Band minimum with Rashba spin–orbit coupling, in a centred rectangular lattice with plane group cm

A spin-½ particle in the infinite plane has H = p² + 0.5 p₁σy − 0.5 p₂σx + V, where p₁ and p₂ are the components of −i∇ along ∇x and across it (on the side of ∇y), and

V = −2 C₁ − 0.8 C₂
C₁ = cos x cos y
C₂ = cos 3x sin y

The coordinates are the phases bᵢ·r of the conventional cell's reciprocal basis, so ∇² = ∂x² + 2∂y², with energies in units of ħ²b₁²/2m. Reciprocal vectors G = (h, j) have integer entries with h + j even, and |G|² = h² + 2j². Bound its least energy E₁ over all Bloch vectors.

Bounds are rounded outwards (lower ones down, upper ones up), and squared distances are rounded up. Percentages come from the printed numbers.

Term by term V ≥ −(2×1 + 0.8×1) = −2.8, and subdividing the cell proves V ≥ v = −2.16. First bound E₀, the least energy of p² + V, whose eigenfunction is positive and so fully symmetric.

function | t = p² | mean square
f₁ = 1 | 0 | 1
f₂ = cos x cos y | 3 | 1/4
f₃ = cos 2x | 4 | 1/2
f₄ = cos 2y | 8 | 1/2
f₅ = cos 3x sin y | 11 | 1/4
f₆ = cos 2x cos 2y | 12 | 1/4
f₇ = cos 2x sin 2y | 12 | 1/4
f₈ = cos 4x sin 2y | 24 | 1/4

C₁f₁ = f₂
C₂f₁ = f₅
Vf₁ = −2 f₂ − 0.8 f₅
C₁f₂ = (1/4) f₁ + (1/4) f₃ + (1/4) f₄ + (1/4) f₆
C₂f₂ = (1/4) f₇ + (1/4) f₈
Vf₂ = −0.5 f₁ − 0.5 f₃ − 0.5 f₄ − 0.5 f₆ − 0.2 f₇ − 0.2 f₈

Orthogonal to f₁ and f₂, p² + V ≥ t + v ≥ 3 − 2.16 = 0.84. So E = −0.35 is a lower bound if the Schur complement of p² + V − E on f₁ and f₂ is nonnegative. Each other function lowers that by at most the product of its couplings over t + v − E, which leaves [[a, b], [b, c]], with
a = 0.35 − 0.16/9.19 ≥ 0.3325
c = 0.8375 − 0.125/2.19 − 0.125/6.19 − 0.0725/10.19 − 0.01/22.19 ≥ 0.7526
b = −0.5
As a > 0 and ac ≥ b², E₀ ≥ −0.35. From above, f₁ + u f₂ has energy (−u + 0.75 u²)/(1 + 0.25 u²), and u = 0.61 gives E₀ ≤ −0.302. More functions give −0.33340 ≤ E₀ ≤ −0.33339.

Without V the least energy is min [p² − 0.5 |p|] = −0.0625, so E₁ ≥ −2.2225. Multiplying the minimizing spinor plane wave by that eigenfunction gives E₁ ≤ E₀ − 0.0625 ≤ −0.3958. Completing squares, H = (p₁ + 0.25σy)² + (p₂ − 0.25σx)² − 0.125 + V. A gauge field, even a matrix one, can't bring the kinetic energy below that of the spinor's modulus, so this diamagnetic inequality gives E₁ ≥ E₀ − 0.125 ≥ −0.4584. Or give a share s of p² to the spin terms and the rest to V, and add the two parts' least energies. These rows include the best of s = 0.1, 0.2, …, 0.9:

s | spin part ≥ | lattice part ≥ | E₁ ≥
0.1 | −0.6250 | −0.3671 | −0.9921
0.3 | −0.2084 | −0.4578 | −0.6662
0.5 | −0.1250 | −0.6008 | −0.7258

V's symmetries, with the spin turned to match, and time reversal leave 1/4 of the zone, a quadrilateral with corners Γ = (0, 0), (1, 0), (1, 1/4) and (0, 3/4). Keep 86 spinor waves, and use H ≥ p² − 0.5 |p| − 2.16 on the rest, with |p| ≥ |G| − max |k|, in a Schur complement at energy 1.2, to get a lower matrix. Cut the domain into cells, and let μ be the lower matrix's least eigenvalue at k, which is at most the lowest band there. For any point c, μ − |k − c|² is concave in k, so its least value at the corners bounds the whole cell. With rounded entries, eight triangles give E₁ ≥ −0.4585:

corners | μ there | c | squared distance to c | least difference
Γ, (1/4, 1/4), (0, 3/8) | −0.3590, −0.3812, −0.3542 | (0.05, 0.18) | 0.0673, 0.0498, 0.0786 | −0.4328
Γ, (1/2, 0), (1/2, 1/8) | −0.3590, −0.3624, −0.3491 | (0.25, 0.04) | 0.0657, 0.0657, 0.0770 | −0.4281
Γ, (1/2, 1/8), (1/2, 1/2) | −0.3590, −0.3491, −0.1513 | (0.18, 0.18) | 0.0972, 0.1085, 0.3072 | −0.4585
(0, 3/8), (1/2, 1/2), (0, 3/4) | −0.3542, −0.1513, −0.0870 | (0.07, 0.39) | 0.0054, 0.2091, 0.2641 | −0.3604
(1/4, 1/4), (1/2, 1/2), (0, 3/8) | −0.3812, −0.1513, −0.3542 | (0.16, 0.29) | 0.0113, 0.2038, 0.0401 | −0.3943
(1/2, 0), (1, 0), (1/2, 1/8) | −0.3624, −0.0048, −0.3491 | (0.5, 0.04) | 0.0032, 0.2532, 0.0145 | −0.3656
(1/2, 1/8), (1, 0), (1, 1/4) | −0.3491, −0.0048, −0.0870 | (0.52, 0.13) | 0.0005, 0.2642, 0.2592 | −0.3496
(1/2, 1/8), (1, 1/4), (1/2, 1/2) | −0.3491, −0.0870, −0.1513 | (0.5, 0.18) | 0.0061, 0.2598, 0.2048 | −0.3561

Ritz's value at about (0.254, 0), found by the bisection below, gives E₁ ≤ −0.411746. The slack is the distance to the best upper bound, as a share of E₀ − E₁ ≈ 0.0784. Now bisect the worst cell repeatedly, each half keeping its parent's bound if that is better. Here the corner values and distances aren't rounded.

method | E₁ ≥ | slack | time
diamagnetic | −0.4584 | 60% | –
sharing, s = 0.3 | −0.6662 | 325% | –
two triangles | −0.6015 | 242% | 18 ms
eight triangles | −0.4570 | 58% | 95 ms
30 triangles | −0.4133 | 2.0% | 0.3 s
120 triangles | −0.411749 | 0.0038% | 1.3 s

So −0.411749 ≤ E₁ ≤ −0.411746. At Γ the band is at least −0.3590, so the minimum isn't there. The spin terms gain between 1.25 and 1.26 times what they do without V. At other couplings:

spin–orbit terms times | E₀ − E₁ | without V | a near-best k
0.5 | [0.0194, 0.0195] | 0.0156 | (0.13, 0)
1 | [0.0783, 0.0784] | 0.0625 | (0.25, 0)
1.5 | [0.1786, 0.1787] | 0.1406 | (0.39, 0)